Rydberg blockade on a 13-site fragment of the face-centred cubic lattice, at detuning Δ = 6

Among 13 atoms, the blockaded pairs are 1–3, 1–4, 2–3, 2–5, 2–6, 2–7, 2–8, 3–4, 3–6, 3–8, 5–6, 5–7, 5–9, 5–10, 6–8, 6–9, 6–10, 7–8, 7–10, 7–11, 8–10, 8–11, 9–10, 9–12, 9–13, 10–11, 12–13. No such pair may be doubly excited. In units of half the Rabi frequency, H = −Σ σˣᵢ − Δk on the allowed configurations, where k counts excited atoms and Δ = 6. Bound the lowest energy E₀.

Bounds, including those on Hψ/ψ, ⟨k⟩ and the cliques' levels, are rounded outwards (lower ones down, upper ones up). Widths come from the printed bounds.

Keeping the blockade only inside the cliques {1,3,4}, {2,5,6}, {7,8,10,11}, {9,12,13} enlarges the space, which can only lower the energy. Each clique is then a superatom whose drive grows as √size, with lowest level −(6 + √(36 + 4×4))/2 > −6.606 and −(6 + √(36 + 4×3))/2 > −6.465, so E₀ ≥ −6.606 − 3×6.465 = −26.001.

Off-diagonal elements are ≤ 0, so E₀ ≥ min Hψ/ψ for any ψ > 0 (Barta). The N(k) configurations with k excitations leave at most F(k) atoms free to be excited. Take ψ = 1.86ᵏ. Then Hψ/ψ (last column) is lowest for an excited set that leaves the most free:
k | N | such a set | its free atoms | F | −k/1.86 − 6k − 1.86F ≥
0 | 1 | {} | {1…13} | 13 | −24.18
1 | 13 | {1} | {2,5…13} | 10 | −25.14
2 | 51 | {1,12} | {2,5,6,7,8,10,11} | 7 | −26.1
3 | 72 | {1,2,11} | {9,12,13} | 3 | −25.2
4 | 28 | {1,2,9,11} | {} | 0 | −26.16
So this ψ gives E₀ ≥ −26.16. From above, ψ = 3.8ᵏ weights the rows by N×14.44ᵏ, mostly k = 3 (15.0%) and k = 4 (84.2%). The unrounded weights give ⟨k⟩ ≥ 3.834, so E₀ ≤ −(6 + 2/3.8)⟨k⟩ ≤ −25.02.

Now let ψ be any function of k. Barta gives E₀ ≥ −25.92 if every ratio r(k) = ψ(k+1)/ψ(k) has F(k)r(k) ≤ 25.92 − 6k − k/r(k−1). Rounding each down:
  r(0) = 25.92/13 → 1.993
  r(1) = (25.92 − 6 − 1/1.993)/10 → 1.941
  r(2) = (25.92 − 12 − 2/1.941)/7 → 1.841
  r(3) = (25.92 − 18 − 3/1.841)/3 → 2.096
and finally 25.92 − 24 − 4/2.096 ≈ 0.012 ≥ 0. This is a tridiagonal eigenproblem with squared off-diagonals (k+1)F(k) = 13, 20, 21, 12. Rayleigh's upper bound replaces F(k) by its mean (k+1)N(k+1)/N(k), giving 13, 2²×51/13 ≈ 15.7, 3²×72/51 ≈ 12.7, 4²×28/72 ≈ 6.22.

Or each excited atom brings its own factor:
atoms | neighbours | factor | true occupation ≈
1, 4, 12, 13 | 1: {3,4} | 2.4 | 0.45
11 | 11: {7,8,10} | 2.18 | 0.84
2, 5 | 2: {3,5,6,7,8} | 2.16 | 0.36
3, 9 | 3: {1,2,4,6,8} | 1.63 | 0.04
7 | 7: {2,5,8,10,11} | 1.79 | 0.03
6 | 6: {2,3,5,8,9,10} | 1.79 | 0.23
8, 10 | 8: {2,3,6,7,10,11} | 1.52 | 0.04
Of the 165 configurations, none is worse than the first of these three:
  none excited, all free: −4×2.4 − 2×2.16 − 2×1.63 − 2×1.79 − 2×1.52 − 2.18 ≥ −25.980
  {1} excited, {2,5…13} free: −6 − 1/2.4 − 2×2.16 − 2×1.79 − 2×1.52 − 1.63 − 2.18 − 2×2.4 ≥ −25.967
  {1,5,8,12} excited, none free: −24 − 2/2.4 − 1/2.16 − 1/1.52 ≥ −25.955
So E₀ ≥ −25.980, against −26.16 with one factor.

Barta's and Rayleigh's bounds, each optimized separately, with parameters counted after symmetry and widths relative to the 1.3819 that driving provably gains below −24:
  ψ(k), from the two tridiagonal eigenvalues (4 parameters): [−25.9108, −25.0378], 63%
  a factor per excited atom (7 parameters): [−25.9543, −25.3324], 45%
  × a function of k (10 parameters): [−25.7853, −25.3329], 33%
  × a factor per free atom (15 parameters): [−25.4048, −25.3793], 1.8%
  × second-neighbour pair factors (22 parameters): [−25.3989, −25.3813], 1.3%
  eigenvector (all 165 configurations): [−25.3820, −25.3819]

Eigenvectors also give E₀ ≥ −24.436 at Δ = 5.75 and −26.3317 at 6.25. By concavity in Δ, the ground state's ⟨k⟩ lies between 4(25.3819 − 24.436) = 3.7836 and 4(26.3317 − 25.3819) = 3.7992. So a measurement finds one of the 28 maximum independent sets with probability ≥ ⟨k⟩ − 3 ≥ 0.7836 (numerically 0.81).